An electron in a disc with a magnetic field and a flux line: Temple and Lehmann bounds

In effective atomic units, H = ½(−i∇ + A)² acts in the 2D continuum region r < 8, with ψ = 0 at r = 8. The vector potential A_φ = 0.025r + (1/3)/r describes a uniform field B = 0.05 and a line of 1/3 flux quanta at the centre. States go as e^(imφ). The wave function is regular at r = 0. Enclose E, the lowest level with m = −1. Levels are counted within that sector.

Bounds, including intermediate ones, are rounded outwards (lower ones down, upper ones up). Gaps and percentages come from the printed numbers.

If E < ρ ≤ E₂, the second level, then (H − E)(H − ρ) ≥ 0. That gives Temple's E ≥ ⟨H⟩ − variance/(ρ − ⟨H⟩) whenever ⟨H⟩ < ρ. Here ½(m/r + A_φ)² = (2/9)/r² − 1/60 + 0.0003125r², so the kinetic energy has angular momentum 2/3. Since −1/60 + 0.0003125r² ≥ −1/60, and the second level without it is at least 0.3331, E₂ ≥ 0.3164. Rounding down, take ρ = 0.31.

Put r = 8x and write the radial function as r^(2/3) f(x). On 0 < x < 1,
  Hf = [−75x f″ − 175f′ − (160x − 192x³)f]/(9600x).
The measure is x^(7/3) dx, and f needs f(1) = 0. The first three basis functions are
  f₁ = 1 − x²,  Hf₁ = 17/480 + (11/300)x² − (1/50)x⁴
  f₂ = x² − x⁴,  Hf₂ = −5/96 + (3/20)x² + (11/300)x⁴ − (1/50)x⁶
  f₃ = x⁴ − x⁶,  Hf₃ = −(1/6)x² + (157/480)x⁴ + (11/300)x⁶ − (1/50)x⁸
i, j | ⟨fᵢ, fⱼ⟩ | ⟨fᵢ, Hfⱼ⟩ | ⟨Hfᵢ, Hfⱼ⟩
1, 1 | 27/440 | 5199/985600 | 3677351/5026560000
1, 2 | 27/1232 | 41961/16755200 | ≈8.01078630e-4
2, 2 | 27/2618 | 10587/4928000 | ≈0.00133855143
1, 3 | 27/2618 | 1803/1232000 | ≈8.15818184e-4
2, 3 | 27/4760 | 45447/28336000 | ≈0.00153496704
3, 3 | 27/7820 | 1578063/1138592000 | ≈0.00193707389

Alone, f₁ has ⟨H⟩ = 1733/20160 ≈ 0.08596 and variance 0.004533. Subtracting 0.004533/0.2240 ≈ 0.02024 gives E ≥ 0.0657.
The 2×2 secular equation ε² − 0.501185ε + 0.0331703 ≈ 0 has roots 0.078470 and 0.42272 (rounded up), so E ≤ 0.078470. Lehmann's vector, which maximizes the Temple bound, is near
  f = 13f₁ − 6f₂ = 13 − 19x² + 6x⁴,
  Hf = 371/480 − (127/300)x² − (12/25)x⁴ + (3/25)x⁶,
with ⟨H⟩ ≈ 0.0789480 and variance 1.6594e-4. Subtracting 1.6594e-4/0.23105 ≈ 0.0007182 gives E ≥ 0.078229.
The 3×3 secular equation ε³ − 1.59865ε² + 0.510791ε − 0.0306790 ≈ 0 has roots 0.078319, 0.32874 and 1.1916 (rounded up), so E ≤ 0.078319. Lehmann's vector is near
  f = 24f₁ − 17f₂ + 4f₃ = 24 − 41x² + 21x⁴ − 4x⁶,
  Hf = 833/480 − (701/300)x² + (41/200)x⁴ + (73/150)x⁶ − (2/25)x⁸,
with ⟨H⟩ ≈ 0.0783500 and variance 8.123e-6. Subtracting 8.123e-6/0.2317 ≈ 0.0000351 gives E ≥ 0.0783149.

More polynomials close the gap, which is given relative to Δ = E₂ − E ≈ 0.245:
functions | Ritz upper | Temple with Ritz's vector | Lehmann lower | gap/Δ | seconds
1 | 0.086 | 0.065 | 0.065 | 0.086 | 0.001
2 | 0.07847 | 0.07727 | 0.07824 | 9.4e-4 | 0.002
3 | 0.0783185 | 0.0782955 | 0.0783151 | 1.4e-5 | 0.003
4 | 0.078317207 | 0.078317032 | 0.078317162 | 1.8e-7 | 0.004
6 | 0.0783172014249 | 0.0783172014231 | 0.0783172014243 | 2.4e-12 | 0.008

The lower bound that each floor gives, with three functions (the last is min Hψ/ψ for a polynomial with one node):
floor | ρ | Lehmann
potential's minimum | 0.3164 | 0.07831597
local energy | 0.322 | 0.07831689
At ρ = 0.31, raising the lower bound from 0.0783151 to 0.0783172014243 closes 62% of the 3-function gap.

Local-energy bounds on the lowest level at five values of m:
m | lower | upper
1 | 0.18332 | 0.18333
0 | 0.07935 | 0.07936
−1 | 0.07831 | 0.07832
−2 | 0.13929 | 0.13930
−3 | 0.22071 | 0.22072
So E lies below every level of m = 1, 0, −2 and −3.